Searching for the best lower bound from a fixed number of operators: one H–H σ bond and one lone pair of [O=CHO···H···H]⁻ with H1 1.37 Å from O2 and 0.89 Å from H6

The reacting complex [O=CHO···H···H]⁻, with H1 1.37 Å from O2 and 0.89 Å from H6, in a straight line. We keep 4 electrons in 3 atom-centred combinations of RHF/6-31G orbitals, and freeze the other 22. They are 1 = s(H1), 2 = s(H6), 3 = p(O2).

Let a_p and b_p remove an up and a down electron from orbital p, and E_pq = a_p†a_q + b_p†b_q. Then H = Σ h_pq E_pq + ½ Σ (pq|rs) (E_pq E_rs − δ_qr E_ps) is defined by these rounded integrals, with h_pq = h_qp and (pq|rs) = (qp|rs) = (rs|pq). Any others are set to zero. That can drop small repulsion integrals. With that and the rounding, this H is only a model of the active space. Energies are in millihartree.
h11 = −1203, h22 = −1093, h33 = −1499, h12 = −291, h13 = −160, h23 = 14
(11|11) = 823, (11|22) = 444, (11|33) = 388, (22|22) = 712, (22|33) = 227, (33|33) = 778
(12|12) = 12, (13|13) = 9, (23|23) = 3
(11|12) = −8, (11|13) = 15, (11|23) = 6, (22|12) = −7, (22|23) = 14, (33|12) = −23, (33|13) = −29, (33|23) = 10
(12|23) = −2, (13|23) = −3

E₀ is the lowest energy of this finite-basis H for 4 electrons with total spin 0. ⟨H⟩ is linear in the moments γ_pq = ⟨E_pq⟩ and Γ(pq|rs) = ⟨E_pq E_rs⟩ − δ_qr γ_ps, the spin-free one- and two-electron reduced density matrices (RDMs). As H is real, we can take the state to be real, with γ_pq = γ_qp and Γ(pq|rs) = Γ(rs|pq) = Γ(qp|sr). Minimizing ⟨H⟩ over all values of the moments that meet a chosen set of necessary conditions is a semidefinite program, and gives a lower bound (the variational 2-RDM method, or bootstrap).

Our operators are the excitations E_pq, the triplet excitations M_pq = √6 b_p†a_q, the singlet pairs S_pq = b_q a_p + b_p a_q, the triplet pairs T_pq = √6 a_q a_p, the hole pairs S† and T†, and c_p = √2 a_p and c†. The square roots only clear fractions. Averaging a state over all directions of its spin leaves γ and Γ unchanged, so we always do so, for trial states too. Then γ and Γ determine the averages of our operators' products. Normal ordering gives
⟨E_pq†E_rs⟩ = δ_pr γ_qs + Γ(qp|rs)
⟨M_pq†M_rs⟩ = 3δ_pr γ_qs − Γ(qp|rs) − 2Γ(qs|rp)
⟨S_pq†S_rs⟩ = Γ(pr|qs) + Γ(ps|qr)
For holes, add 2δ_pq w_rs + 2δ_rs w_pq − δ_ps w_rq − δ_rq w_ps to each Γ(pq|rs), where w = δ − γ.

The N-representability conditions that we impose are:
- Sum rules, two for the number of electrons and one for the total spin: R = Σ γ_pp − 4, R_pq = Σ_r Γ(pq|rr) − 3γ_pq and V_pq = Σ_r Γ(pr|rq) are zero.
- Box bounds: 0 ≤ γ_pp ≤ 2, 0 ≤ Γ(pp|qq) ≤ 4, and any other γ is within ±1 and Γ within ±2.
- ⟨A†A⟩ ≥ 0 for each single operator A above.
- The square O†O has ⟨O†O⟩ ≥ 0 for every real combination O of the operators in a chosen basis, so that their moment matrix ⟨A†B⟩ is positive semidefinite. It has a block for each type of operator, and the constant 1 counts as type E. Complete blocks give the P (S, T), Q (S†, T†) and G (E, M) conditions. With only two holes, Q alone would already be exact.

This H is small enough to diagonalize, so we do that first. To make a trial state, we take the main kets of the exact lowest state, and optimize and round their amplitudes. This trial state, which we don't normalize, gives an upper bound. In its kets, pq creates the singlet pair a_p†b_q† + a_q†b_p†, and pp creates a_p†b_p†.
ψ = 100|22 33⟩ + 87|12 33⟩ + 49|11 33⟩ + 29|13 22⟩ − 22|11 23⟩ + 4|11 22⟩
Its energy is U ≈ −3486.023, and its correlation energy, counted from the determinant of its most occupied natural orbitals, is 14.3. The orbitals hold 0.78, 1.31 and 1.91 electrons. By the gap we mean U minus the lower bound, and by a gain or loss a rise or fall of the lower bound. We also solve with complete blocks beforehand, and use that bound and E₀ to judge our progress and decide when to stop.

We start with an empty basis. The bound is then −4154.

We may add 11 operators, and want the smallest gap. We first choose them greedily. At each step we look for single operators or small groups that would rule out the current minimizer, and shortlist them, mainly by cheap estimates that use ψ. We try each candidate by solving again, and keep the one that raises the bound most per operator. Those that we show or work through are picked afterwards: the winner, and a sample that favours large gains and violations. Choices are made before rounding, and ties or very near ties are broken arbitrarily. Gains, losses and computed bounds follow from the rounded gaps, so a very small gain or loss shows as zero. Moments, matrix entries, weights and other diagnostics are each rounded from unrounded values, so they can disagree in the last digits, or show as zero when small. Numbers are computed in floating point unless they are called proved. Proved bounds are rounded outwards, and the windows between them come from the printed numbers, as do percentages. By the minimizer we mean the optimal moments, taken near their analytic centre if they aren't unique.

The dual solution is a certificate: it writes ⟨H⟩ as the bound plus nonnegative terms, such as weighted squares. A term's slack is its value in ψ, so the slacks add up to the gap and show where the bound, or ψ, falls short. In a tight certificate, an operator's square can therefore have a large weight only if the operator nearly annihilates ψ. A certificate's split into squares isn't unique, so squares that we quote in different places can come from different splits. In tables, O combines the new operators, and perhaps some already in the basis, so that its square has a negative average at the minimizer.

Step 1. The gap is 668. We try 22 candidates, and show 7.
Terms with most slack, taking at most one from each block: 88(2 − Γ(13|33)) has 148; 218(1 − γ13) has 147; 606(1 − γ12) has 60.
The off-diagonal moments that lower the minimizer's energy most, relative to ψ, are γ13 = 1 (0.33 in ψ; coefficient −320 in ⟨H⟩, counting every term with this moment), Γ(13|33) = 2 (0.32 in ψ; coefficient −58 in ⟨H⟩) and γ12 = 1 (0.90 in ψ; coefficient −582 in ⟨H⟩).
add | O | ⟨O†O⟩ | in ψ | gain
E31, E33 | E31 − 0.5 E33 | −2.0 | 0.43 | 227
M11, M13 | M11 − M13 | −6.0 | 4.0 | 34
M13, M32, M33 | M13 + M32 + M33 | −27 | 2.1 | 191
M13, M33 | M33 + 0.8 M13 | −7.7 | 1.0 | 171
M21, M32 | M21 + M32 | −12 | 1.3 | 8
S13†, S33† | S13† − S33† | −4.0 | 0.14 | 88
c1†, c3† | c3† + 0.6 c1† | −0.84 | 0.14 | 209
We keep E31 and E33.

Step 2. The gap is 441. We try 22 candidates, and show 9.
Off the diagonal, the energy is lowered most by γ13 = 1 (0.33 in ψ; coefficient −320 in ⟨H⟩), γ12 = 1 (0.90 in ψ; coefficient −582 in ⟨H⟩) and Γ(22|23) = −2 (−0.17 in ψ; coefficient 28 in ⟨H⟩).
The minimizer has Γ(12|32) = 2 (−0.09 in ψ; coefficient −4 in ⟨H⟩) and Γ(11|12) = 2 (0.32 in ψ; coefficient −16 in ⟨H⟩). For A = M21, B = M32 and C = M11,
⟨A†A⟩ = 3γ11 − 2Γ(11|22) − Γ(12|21) = 0
⟨A†B⟩ = −3Γ(12|32) = −6, ⟨B†B⟩ = 3γ22 − 2Γ(22|33) − Γ(23|32) = 0.25
⟨A†C⟩ = −3Γ(11|12) = −6, ⟨B†C⟩ = −Γ(11|23) − 2Γ(12|31) = −3, ⟨C†C⟩ = 3γ11 − 3Γ(11|11) = 3
So O = A + 0.8B + 0.7C has ⟨O†O⟩ = −20, against less than 0.1 in ψ.
Adding M11, M21 and M32 would constrain Γ(12|31), Γ(12|32) and Γ(11|12), whose box-bound terms have slack 13 + 8 + 3 = 24. They gain 18.
Other candidates:
add | O | ⟨O†O⟩ | in ψ | gain
E13, E22 | E31 + 0.9 E13 − 0.8 E22 | −7.8 | 1.0 | 86
E22 | E31 − 0.8 E22 | −2.2 | 0.64 | 66
M21, M22, M32 | M21 + M32 − 0.9 M22 | −31 | 0.1 | 26
M31, M33 | M31 − M33 | −7.0 | 0.32 | 66
c1, c2, c3 | c1 − c2 − 0.7 c3 | −1.8 | 0.43 | 125
c1†, c2†, c3† | c3† + 0.4 c1† − 0.4 c2† | −0.89 | 0.23 | 164
c1†, c3† | c3† + 0.6 c1† | −0.76 | 0.14 | 84
c2†, c3† | c3† − 0.7 c2† | −0.87 | 0.086 | 45
We keep E22, which counts the electrons in s(H6). To see why E31 and E22 go together, note that E31|13 22⟩ = E22|22 33⟩. These kets have amplitudes 29 and 100 in ψ, so they cancel in E31 − 0.29 E22. Its square averages to 0.014 in ψ, against 0.14 for E31 alone. The new certificate has E22 in the square of E31 − 0.22 E33 − 0.18 E22, with weight 200.

Step 3. The gap is 375. We try 22 candidates, and show 8.
Terms with most slack: 606(1 − γ12) has 60; 37(2 + Γ(12|23)) has 57; 64(1 + γ23) has 48.
(a) The minimizer has γ13 = 1 (0.33 in ψ; coefficient −320 in ⟨H⟩), γ11 = 0.73 and Γ(13|31) = −0.29. For O = E31 − 0.8,
⟨O†O⟩ = [γ11 + Γ(13|31)] + 0.64 − 1.6γ13 = 0.44 + 0.64 − 1.60 = −0.52, against 0.26 in ψ.
Adding the constant would constrain γ13, whose box-bound term has slack 13. It gains 34.
(b) The minimizer has Γ(13|23) = 2 (−0.02 in ψ; coefficient −6 in ⟨H⟩) and Γ(11|13) = 1.81 (0.13 in ψ; coefficient 30 in ⟨H⟩). For A = E32, B = E11, C = E13 and D = E23,
⟨A†A⟩ = γ22 + Γ(23|32) = 0.22
⟨A†B⟩ = Γ(11|23) = −1, ⟨B†B⟩ = γ11 + Γ(11|11) = 0.73
⟨A†C⟩ = Γ(13|23) = 2, ⟨B†C⟩ = γ13 + Γ(11|13) = 2.81, ⟨C†C⟩ = γ33 + Γ(13|31) = 1.49
⟨A†D⟩ = Γ(23|23) = −2, ⟨B†D⟩ = Γ(11|23) = −1, ⟨C†D⟩ = Γ(13|32) = −1, ⟨D†D⟩ = γ33 + Γ(23|32) = 0.51
So O = A + 0.9B − 0.8C + 0.5D has ⟨O†O⟩ = −9.3, against 1.2 in ψ.
Adding E11, E13, E23 and E32 would constrain γ12, γ23, Γ(13|13), Γ(22|23) and 3 more, whose box-bound terms have slack 60 + 48 + 18 + 15 + 31 = 172. They gain 230.
Gains from other candidates: E11 and E13 → 81; E23 → 34; M13, M21, M22 and M32 → 57; M21, M22 and M32 → 25; M22 and M31 → 49; c2† and c3† → 39.
We keep E11, E13, E23 and E32. The operator E13 + 1.3 E23 puts an electron into the bonding combination of s(H1) and s(H6), φ1 + 1.3φ2 (where φ_p is orbital p), which already holds 1.98 electrons. So its square averages to only 0.047 in ψ, against 1.3 for E13 alone. The new certificate has E13 in the square of E23 + 0.9 E13 − 0.31 E11 − 0.11 E32 + …, with weight 169, and its cross terms with E13 supply −96 of the coefficient −320 of γ13 in ⟨H⟩.

Step 4. The gap is 144.7. We try 22 candidates, and show 8.
Terms with most slack: 189(2 − Γ(12|33)) has 45; the square of S22† with weight 116 has 37.
Off the diagonal, the energy is lowered most by γ12 = 0.99 (0.90 in ψ; coefficient −582 in ⟨H⟩), Γ(12|12) = −2 (0.32 in ψ; coefficient 12 in ⟨H⟩), Γ(11|12) = 2 (0.32 in ψ; coefficient −16 in ⟨H⟩) and γ13 = 0.40 (0.33 in ψ; coefficient −320 in ⟨H⟩).
The minimizer has Γ(12|32) = 2 (−0.09 in ψ; coefficient −4 in ⟨H⟩), γ11 = 0.89, γ22 = 1.29, Γ(11|22) = 1.00, Γ(12|21) = 0.47, Γ(22|33) = 2.29 and Γ(23|32) = −1.05. For O = M21 + M32,
⟨O†O⟩ = [3γ11 − 2Γ(11|22) − Γ(12|21)] + [3γ22 − 2Γ(22|33) − Γ(23|32)] − 6Γ(12|32) = 0.20 + 0.34 − 12.00 = −11.46, against 1.3 in ψ.
Adding M21 and M32 would constrain Γ(12|32), whose box-bound term has slack 8. They gain 7.6. The new minimizer satisfies this square mainly by moving Γ(12|32) from 2 to 0.08.
Other candidates:
add | O | ⟨O†O⟩ | in ψ | gain
E12 | E12 − 0.9 E11 − 0.7 E23 | −5.7 | 0.41 | 13.6
E12, E21 | E11 − 0.9 E12 − 0.8 E21 | −8.2 | 0.91 | 124.6
M12, M21 | M21 − 0.9 M12 | −9.5 | 4.1 | 21.9
M12, M23 | M12 + M23 | −8.7 | 4.7 | 5.8
S11, S22 | S11 + 0.9 S22 | −6.0 | 2.9 | 20.7
S11†, S22† | S22† + 0.9 S11† | −6.6 | 2.6 | 23.9
S13†, S22† | S13† − S22† | −7.8 | 0.81 | 8.0
We keep E12 and E21. The operator E12 − 1.3 E11 takes an electron from the antibonding combination of s(H6) and s(H1), φ2 − 1.3φ1, which holds only 0.11 electrons. So its square averages to only 0.23 in ψ, against 1.7 for E12 alone. The new certificate has E12 in the square of E11 − 0.64 E12 − 0.24 E13 − 0.18 E22 + …, with weight 190, and its cross terms with E12 supply −244 of the coefficient −582 of γ12 in ⟨H⟩.

If a square averages to −v at the minimizer, forcing it up to zero should raise the bound by about kv²/2, where k is its stiffness. A new operator often gains more than that, since it allows other squares too. One extra solve gives the stiffness of every square: 1/k = gᵀ(∇²Φ)⁻¹g, where g is the gradient of that average with respect to the independent moments, and Φ = −μ Σ log det is the interior-point solver's barrier, summed over the blocks and scalar inequalities, at the central path's point with μ = gap/200. These estimates can be a poor guide, so we leave them out at steps where box bounds account for much of the gap, and out of a step's table, or its set of worked examples, if that has an estimate far above the gap.

Step 5. The gap is 20.10. We try 14 candidates, and show 6.
Terms with most slack: the square of E11 − 0.54 E12 − 0.51 E22 + 0.31 E21 + … with weight 202 has 12.
Off the diagonal, the energy is lowered most by Γ(12|12) = 0.10 (0.32 in ψ; coefficient 12 in ⟨H⟩).
For A = S33† and B = S13†,
⟨A†A⟩ = 4 − 4γ33 + 2Γ(33|33) = 0
⟨A†B⟩ = −2γ13 + 2Γ(13|33) = −0.015, ⟨B†B⟩ = 2 − γ11 − γ33 + Γ(11|33) + Γ(13|31) = 0.11
So O = A + 0.1B has ⟨O†O⟩ = −0.0019, against 0.00016 in ψ.
Adding S13† and S33† would give the enlarged matrix the lowest eigenvalue −0.0022, whose eigenvector's square has stiffness 120000, which suggests a gain of 0.29. They gain 0.36.
Other candidates:
add | lowest eigenvector of the enlarged matrix | eigenvalue −v | eigenvector's square in ψ | k | kv²/2 | gain
M11, M21 | 0.9 M21 + 0.4 M11 | −0.10 | 0.029 | 2200 | 11 | 12.44
S11, S12 | 0.9 S11 − 0.4 S12 | −0.015 | 0.063 | 1900 | 0.21 | 0.22
S12†, S22† | 0.9 S22† + 0.4 S12† | −0.087 | 0.017 | 3300 | 12 | 14.10
S22†, S23† | 0.8 S23† − 0.6 S22† | −0.022 | 0.019 | 5100 | 1.2 | 2.29
S23†, S33† | S33† − 0.2 S23† | −0.0023 | <0.00001 | 110000 | 0.29 | 0.38
We keep S12† and S22†. The operator S12† + 1.3 S22† puts an electron into the bonding combination of s(H1) and s(H6), φ1 + 1.3φ2, which already holds 1.98 electrons. So its square averages to only 0.072 in ψ, against 1.0 for S12† alone. The new certificate has S12† in the square of S22† + 0.54 S12†, with weight 199, and its cross terms with S12† supply −426 of the coefficient −582 of γ12 in ⟨H⟩.

With 11 operators added, the bound is −3492.02 and the gap is 6.00.

Later choices can make earlier ones redundant, so we next try swaps. We take out each of the added operators in turn, try up to 20 likely others in its place, and list the best of them. For up to seven rounds we make the best swap, unless it gains very little. After the first round, a table may show only the best swap and a random sample of the others.

Swap 1. The gap is 6.00.
Terms with most slack: the square of E21 − 0.82 E22 + 0.32 E11 − 0.31 E23 + … with weight 178 has 4.7.
Off the diagonal, the energy is lowered most by γ13 = 0.3296 (0.3264 in ψ; coefficient −320 in ⟨H⟩), Γ(12|12) = 0.25 (0.32 in ψ; coefficient 12 in ⟨H⟩), Γ(22|23) = −0.191 (−0.173 in ψ; coefficient 28 in ⟨H⟩) and γ23 = −0.252 (−0.244 in ψ; coefficient 28 in ⟨H⟩).
take out | gap without it | put in | gap then
E11 | 41.6 | 1 | 6.00
E12 | 39.4 | S11† | 10.10
E13 | 24.20 | S11† | 19.50
E21 | 129.3 | S11† | 6.36
E22 | 15.34 | S11† | 4.23
E23 | 13.33 | S33† | 7.10
E31 | 84.3 | S11† | 69.8
E32 | 17.57 | S11† | 11.20
E33 | 10.11 | S11† | 2.125
S12† | 20.10 | S23† | 17.81
S22† | 20.10 | S33† | 19.56
Without E33, the minimizer has Γ(12|12) = 0.19 (0.32 in ψ; coefficient 12 in ⟨H⟩). For A = S12†, B = S11† and C = S22†,
⟨A†A⟩ = 2 − γ11 − γ22 + Γ(11|22) + Γ(12|21) = 1.09
⟨A†B⟩ = −2γ12 + 2Γ(11|12) = −1.17, ⟨B†B⟩ = 4 − 4γ11 + 2Γ(11|11) = 1.13
⟨A†C⟩ = −2γ12 + 2Γ(12|22) = −0.56, ⟨B†C⟩ = 2Γ(12|12) = 0.39, ⟨C†C⟩ = 4 − 4γ22 + 2Γ(22|22) = 0.29
So O = A + 0.7B + 0.7C has ⟨O†O⟩ = −0.25, against 0.040 in ψ.
We swap E33 for S11†.

Swap 2. The gap is 2.125.
Off the diagonal, the energy is lowered most by Γ(13|33) = 0.36 (0.32 in ψ; coefficient −58 in ⟨H⟩), γ13 = 0.332 (0.326 in ψ; coefficient −320 in ⟨H⟩) and Γ(22|23) = −0.197 (−0.173 in ψ; coefficient 28 in ⟨H⟩).
take out | gap without it | put in | gap then
E13 | 20.41 | S33† | 1.835
E21 | 18.06 | S33† | 2.389
E22 | 165.0 | E33 | 4.23
E23 | 11.48 | S33† | 4.87
E32 | 100.5 | 1 | 11.20
S22† | 44.2 | 1 | 20.10
Without E13, the minimizer has Γ(13|13) = −2 (0.03 in ψ; coefficient 9 in ⟨H⟩). For A = S33† and B = S11†,
⟨A†A⟩ = 4 − 4γ33 + 2Γ(33|33) = 0
⟨A†B⟩ = 2Γ(13|13) = −4, ⟨B†B⟩ = 4 − 4γ11 + 2Γ(11|11) = 1.31
So O = A + 0.8B has ⟨O†O⟩ = −5.6, against 0.93 in ψ.
We swap E13 for S33†.

Swap 3. The gap is 1.835.
take out | gap without it | put in | gap then
E11 | 168.6 | S13† | 13.77
E22 | 203.9 | S13† | 20.71
E23 | 10.12 | S13† | 1.713
E32 | 240.2 | S23† | 5.88
S12† | 81.1 | 1 | 20.46
S33† | 20.41 | E13 | 2.125
Without E23, the minimizer has Γ(12|32) = −0.25 (−0.09 in ψ; coefficient −4 in ⟨H⟩), γ11 = 0.79, γ22 = 1.34, γ33 = 1.87, Γ(11|33) = 1.41, Γ(13|31) = −0.57 and Γ(22|22) = 0.83. For O = S13† + 0.9 S22†,
⟨O†O⟩ = [2 − γ11 − γ33 + Γ(11|33) + Γ(13|31)] + 0.81[4 − 4γ22 + 2Γ(22|22)] + 3.6Γ(12|32) = 0.18 + 0.24 − 0.90 = −0.48, against 0.030 in ψ.
We swap E23 for S13†.

Swap 4. The gap is 1.713.
Terms with most slack: the square of E31 + 0.8 E32 + 0.72 E11 − 0.66 E22 + … with weight 129 has 0.72; the square of S33† + 0.17 S22† + 0.16 S12† + 0.16 S13† + … with weight 245 has 0.39.
take out | gap without it | put in | gap then
E11 | 28.79 | S23† | 0.004
E12 | 169.6 | S23† | 0.004
E22 | 23.35 | S23† | 0.004
S11† | 50.3 | E13 | 9.09
S22† | 63.7 | E23 | 24.46
S33† | 38.3 | E13 | 7.62
Without E11, the minimizer has Γ(12|13) = 0.36 (0.15 in ψ; coefficient 0 in ⟨H⟩), γ11 = 0.81, γ22 = 1.32, γ33 = 1.86, Γ(11|11) = 0.15, Γ(22|33) = 2.38 and Γ(23|32) = −1.19. For O = S23† − 0.5 S11†,
⟨O†O⟩ = [2 − γ22 − γ33 + Γ(22|33) + Γ(23|32)] + 0.25[4 − 4γ11 + 2Γ(11|11)] − 2Γ(12|13) = 0.01 + 0.27 − 0.72 = −0.44, against 0.10 in ψ.
We swap E11 for S23†.

Swap 5. The gap is 0.004.
Terms with most slack: the square of S12† − 0.72 S13† − 0.71 S33† + 0.45 S11† + … with weight 212 has 0.004.
take out | gap without it | put in | gap then
E12 | 0.004 | – | –
E21 | 0.004 | – | –
E22 | 0.004 | – | –
E31 | 0.004 | – | –
E32 | 0.004 | – | –
S11† | 78.4 | E13 | 18.11
S12† | 154.4 | 1 | 41.9
S13† | 157.9 | E11 | 2.336
S22† | 169.5 | 1 | 26.17
S23† | 28.79 | E11 | 1.713
S33† | 37.8 | E13 | 7.15
These swaps would gain very little, if anything, so we stop.

A greedy search favours the blocks that it has already opened. So for each block that lacks more than 3 operators at the start, we also try filling it first, and using the others only once it stops gaining. In both stages we undo any last steps that gain little per operator. These are the operators picked, with the gap after each:
Block E first: we end with the same operators as the greedy search.
Block M first: M13 and M33 → 497; M31 → 324; M11, M21 and M32 → 201.8; M12 → 7.67; M23 → 0.511; S12† and S33† → 0.004.
Block S first: S13 and S33 → 580; S11, S22 and S23 → 464; S12 → 224.7; S11† and S13† → 85.2; S12† → 31.9; S22† → 14.53; S33† → 0.547.
Block S† first: S11† and S13† → 546; S22† → 514; S12† → 479; S23† → 332; S33† → 0.004.
We also try a beam search, with a tighter shortlist. It extends each basis by only its most promising candidates, and keeps the best four such bases of each size, counting those with equal gaps as one. It picks these, with the gap after each: M13 and M33 → 497; M31 → 324; M23 → 296.2; M21 → 243.9; M12 → 126.1; M11 → 7.14; M32 → 0.511; S12† and S33† → 0.004.

We can also work downwards, by completing blocks and then repeatedly dropping the new operators that the certificate needs least, until few enough are left:
blocks completed | new operators | gap with them all | left after pruning | gap
all | 43 | 0.004 | M12, M21, M23, M31, M32, S11†, S12†, S13†, S22†, S23†, S33† | 0.004

The best choice that we kept is E12, E21, E22, E31, E32, S11†, S12†, S13†, S22†, S23† and S33†, with a gap of 0.004 against the greedy 6.00. It has 7 operators in common with the greedy choice.

Completing every block, which gives all of P, Q and G, would leave a gap of 0.004. Adding the T1 and T2 conditions as well, ⟨O†O + OO†⟩ ≥ 0 for every cubic O, would leave 0.004.

For a proof in whole numbers, we take the conditions that we chose, and leave out operators or split blocks wherever that loses little. We then search for whole numbers near their sum-of-squares certificate for 100⟨H⟩, by lattice reduction and simulated annealing, having found nothing good enough for 20⟨H⟩ or 40⟨H⟩. Each Gram matrix Z below is given by its lower triangle. It is positive semidefinite, since in Gaussian elimination every pivot is positive, and so Σ Z_AB ⟨A†B⟩ ≥ 0.

S23†: 59202
S33†: −2000 54526
S13†: 16150 7150 51702
S12†: 8500 −150 −2200 32202
S22†: −1800 75 −100 17100 30426
S11†: 0 225 9350 17050 300 17351
Pivots: 59202, 54458, 46209, 30536, 20457, 0.92

Sum rules: 86705 R + 17899 R11 − 36900 R12 − 17000 R13 − 5701 R22 + 5600 R23 − 30801 R33 − 11451 V11 − 32900 V12 − 17400 V13 − 19551 V22 + 4400 V23 − 39351 V33
Subtract the averages of all these from 100⟨H⟩. For example, these coefficients of 100⟨H⟩ split as follows:
γ12: −58200 = −168900 (S†) + 110700 (sum rules)
γ13: −32000 = −83000 (S†) + 51000 (sum rules)
γ23: 2800 = 19600 (S†) − 16800 (sum rules)
Γ(11|12): −1600 = 68200 (S†) − 69800 (sum rules)
Γ(12|22): −1400 = 68400 (S†) − 69800 (sum rules)
Γ(12|33): −4600 = 32300 (S†) − 36900 (sum rules)
Γ(13|31): 900 = 51702 (S†) − 50802 (sum rules)
Γ(13|32): −600 = 32300 (S†) − 32900 (sum rules)
Γ(13|33): −5800 = 28600 (S†) − 34400 (sum rules)
Every moment cancels, and the remainder is −348604.
So E₀ ≥ −348604/100. The computed bound was −3486.027, so this shorter proof gives up 0.013.

With the trial state, we have proved −3486.040 ≤ E₀ ≤ −3486.023, a window of 0.017, or 0.12% of ψ's correlation energy. Our earlier diagonalization gave E₀ ≈ −3486.028, so the lower bound is off by 0.012 and the upper by 0.005.